The best shape of cluster for the t–J model on the breathing kagome lattice at n = 5/6

Spin-½ electrons move on an infinite two-dimensional lattice with sites A, B and C in each cell, and the operators c are projected so that no site is doubly occupied. Each cell's bonds, with the far end's cell offset in brackets, are of two types:
  α (up triangles): A–B, A–C, B–C, with t = −1, J = 0.3
  β (down triangles): B–A(1,0), C–A(0,1), B–C(1,−1), with t = −0.8, J = 0.19
Each site has four bonds.

  H = Σ_bonds [−t T_ij + J(S_i·S_j − (1/4) n_i n_j)],

with T_ij = Σ_σ (c†_iσ c_jσ + h.c.), n_i = n_i↑ + n_i↓ and S_i the spin at i. There are n = 5/6 electrons per site, or 5/2 per cell, and e is the ground-state energy per site.

Which of these clusters of five sites gives the highest lower bound on e? Sites are named by position, so B10 is site B of cell (1,0).
  (a) B00 C00 A01 B01 A10
  (b) B01 C01 A02 C10 A11
  (c) A01 B01 A10 C10 A11
  (d) A00 B00 C00 A01 A10
  (e) A00 B00 C00 A01 B01
  (f) A01 B01 C01 C10 A11

Bounds are rounded outwards (lower ones down, upper ones up), and a tiny safety margin can shift even round values. Gaps come from the printed numbers.

Averaging a ground state over the lattice's symmetries keeps its energy and gives equivalent terms equal means. All sites are equivalent. So if a cluster operator h has the same total coefficient, for each type of term, as one cell of H − μ Σ n_i, then 3e − 2.5μ = ⟨h⟩, which is at least the lowest level λ of h over all sectors of particle number and Sᶻ. Each bound has its own best μ, and a cluster's means refer to a mixture of the lowest states of h with the right density. A cell has three α bonds and three β bonds, so with the sites numbered as listed, equal weights are:
cluster | bonds | shape | weight of a bond (α, β) | of a site
(a) | α 12 34, β 15 23 | path | 3/2, 3/2 | 3/5
(b) | α 12, β 14 15 23 45 | triangle, two dangling sites | 3, 3/4 | 3/5
(c) | α 12 34, β 24 25 45 | triangle, two dangling sites | 3/2, 1 | 3/5
(d) | α 12 13 23, β 25 34 | triangle, two dangling sites | 1, 3/2 | 3/5
(e) | α 12 13 23 45, β 34 | triangle, two dangling sites | 3/4, 3 | 3/5
(f) | α 12 13 23, β 24 25 45 | two triangles | 1, 1 | 3/5

Upper bounds come from trial states. Uncorrelated sites, filled at random, have energy −49/576. A Fermi sea with one fixed spin direction on each site in a tripled cell (a net spin of 0.31 per site, densities that differ by up to 0.25 on equivalent sites) gives e ≤ −0.4897. Separate strips holding 8/9 of the bonds, in matrix-product states of bond dimension 120, give e ≤ −0.5621. A gap is the distance from a lower bound to −0.5621, relative to the energy −49/576 + 0.5621 ≈ 0.4770 gained over the uncorrelated sites.

Each bound is at its best μ. N lists the particle numbers in one optimal mixture, with uncertified probabilities.
cluster | equal weights | optimized weights | gap | N | seconds
(a) | −0.8919 | −0.8477 | 60% | 4 (0.83), 5 (0.17) | 0.1
(b) | −1.0173 | −0.8185 | 54% | 4 (0.83), 5 (0.17) | 0.1
(c) | −0.8493 | −0.8202 | 54% | 4 (0.83), 5 (0.17) | <0.1
(d) | −0.8242 | −0.7793 | 46% | 4 (0.83), 5 (0.17) | <0.1
(e) | −0.9153 | −0.7759 | 45% | 4 (0.83), 5 (0.17) | 0.1
(f) | −0.7507 | −0.7075 | 30% | 4 (0.83), 5 (0.17) | 0.1

Cluster (f) is best either way. Here a cluster with more bonds always gives the better optimized bound. Reweighting helps (b) most, by 0.1988.

The weights of (a), at μ = 2.87, round to
  h = 0.79 T_12 + 2.21 T_34 + 0.77 T_15 + 1.63 T_23 + 0.58 S_1·S_2 + 0.32 S_3·S_4 + 0.1 S_1·S_5 + 0.47 S_2·S_3 + 0.33 n_1 n_2 − 0.555 n_3 n_4 + 0.5775 n_1 n_5 − 0.72 n_2 n_3 − 2.11 n_1 − 1.51 n_2 − 2.18 n_3 − 1.49 n_4 − 1.32 n_5.
With 0, 1, 2, … electrons the lowest levels are about 0.00, −4.65, −7.60, −9.31, −9.719, −9.715. The proved minimum gives e ≥ [−9.7186 + 2.87 × 2.5]/3 ≥ −0.8479. A separate certificate, not shown, has less rounded coefficients, and its own minimum over all particle numbers gives −0.8477.

The weights of (e), at μ = 2.56, round to
  h = 0.49 T_12 + 1.86(T_13 + T_23)/2 + 0.65 T_45 + 2.4 T_34 + 0.34 S_1·S_2 + 0.55(S_1·S_3 + S_2·S_3)/2 + 0.01 S_4·S_5 + 0.57 S_3·S_4 + 0.61 n_1 n_2 − 0.925(n_1 n_3 + n_2 n_3)/2 + 0.09 n_4 n_5 − 0.1425 n_3 n_4 − 2.31(n_1 + n_2)/2 − 2.38 n_3 − 2.48 n_4 − 0.51 n_5.
The levels are about 0.00, −5.07, −6.89, −8.41, −8.727, −8.730. The proved minimum gives e ≥ [−8.7301 + 2.56 × 2.5]/3 = −0.7767. A separate certificate with less rounded coefficients gives −0.7759.

For (f), at μ = 2.23, h is the sum over rows of the coefficient times the average of the operators.
operators | equal share | mean at equal shares (uncertified) | optimized coefficient, rounded
T_ij on α bonds, total 3:
  T_12, T_23 | 2/3 | −0.44 | 2.06
  T_13 | 1/3 | −0.35 | 0.94
T_ij on β bonds, total 2.4:
  T_24, T_25 | 2/3 | −0.34 | 1.73
  T_45 | 1/3 | −0.21 | 0.67
S_i·S_j on α bonds, total 0.9:
  S_1·S_2, S_2·S_3 | 2/3 | −0.09 | 0.41
  S_1·S_3 | 1/3 | 0.05 | 0.49
n_i n_j on α bonds, total −0.225:
  n_1 n_2, n_2 n_3 | 2/3 | 0.55 | −0.495
  n_1 n_3 | 1/3 | 0.65 | 0.27
S_i·S_j on β bonds, total 0.57:
  S_2·S_4, S_2·S_5 | 2/3 | −0.17 | 0.2
  S_4·S_5 | 1/3 | 0.09 | 0.37
n_i n_j on β bonds, total −0.1425:
  n_2 n_4, n_2 n_5 | 2/3 | 0.62 | −0.74
  n_4 n_5 | 1/3 | 0.79 | 0.5975
n_i, total −6.69:
  n_1, n_3 | 2/5 | 0.83 | −2.63
  n_2 | 1/5 | 0.72 | −1.68
  n_4, n_5 | 2/5 | 0.90 | −2.38
The levels are about 0.00, −3.06, −5.38, −7.41, −7.701, −7.703. The proved minimum gives e ≥ [−7.7026 + 2.23 × 2.5]/3 = −0.7092. A separate certificate with less rounded coefficients gives −0.7075. Equal weights let ⟨S_4·S_5⟩ exceed ⟨S_2·S_4⟩ by 0.26, and the optimum brings both to about −0.09.

The gap 0.1454 of (f) splits among the terms of H by the difference of their uncertified means:
term | coefficient per site | mean in the bound | in the best trial state | part of the gap
T_ij on α bonds | 1 | −0.3243 | −0.2711 | 0.0532
T_ij on β bonds | 0.8 | −0.3221 | −0.2074 | 0.0918
S_i·S_j on β bonds | 0.19 | −0.0903 | −0.0754 | 0.0028
Three smaller terms, not listed, make up −0.0025. These approximate parts add up to 0.1453.

Two shapes can share H, each adding its own λ. Pairing (f) with (a), (b), (c), (d) or (e) gains nothing at this precision.

Result: −0.7075 ≤ e ≤ −0.5621, a gap of 30%. The lower bound comes from the separate certificate for cluster (f). The best mean-field energy found, −0.4897, is too high by 0.0724 to 0.2178.

With J tripled, the optimized bounds become (a) −1.3483, (b) −1.3007, (c) −1.2919, (d) −1.1640, (e) −1.1689 and (f) −0.9597, so the lead is unchanged.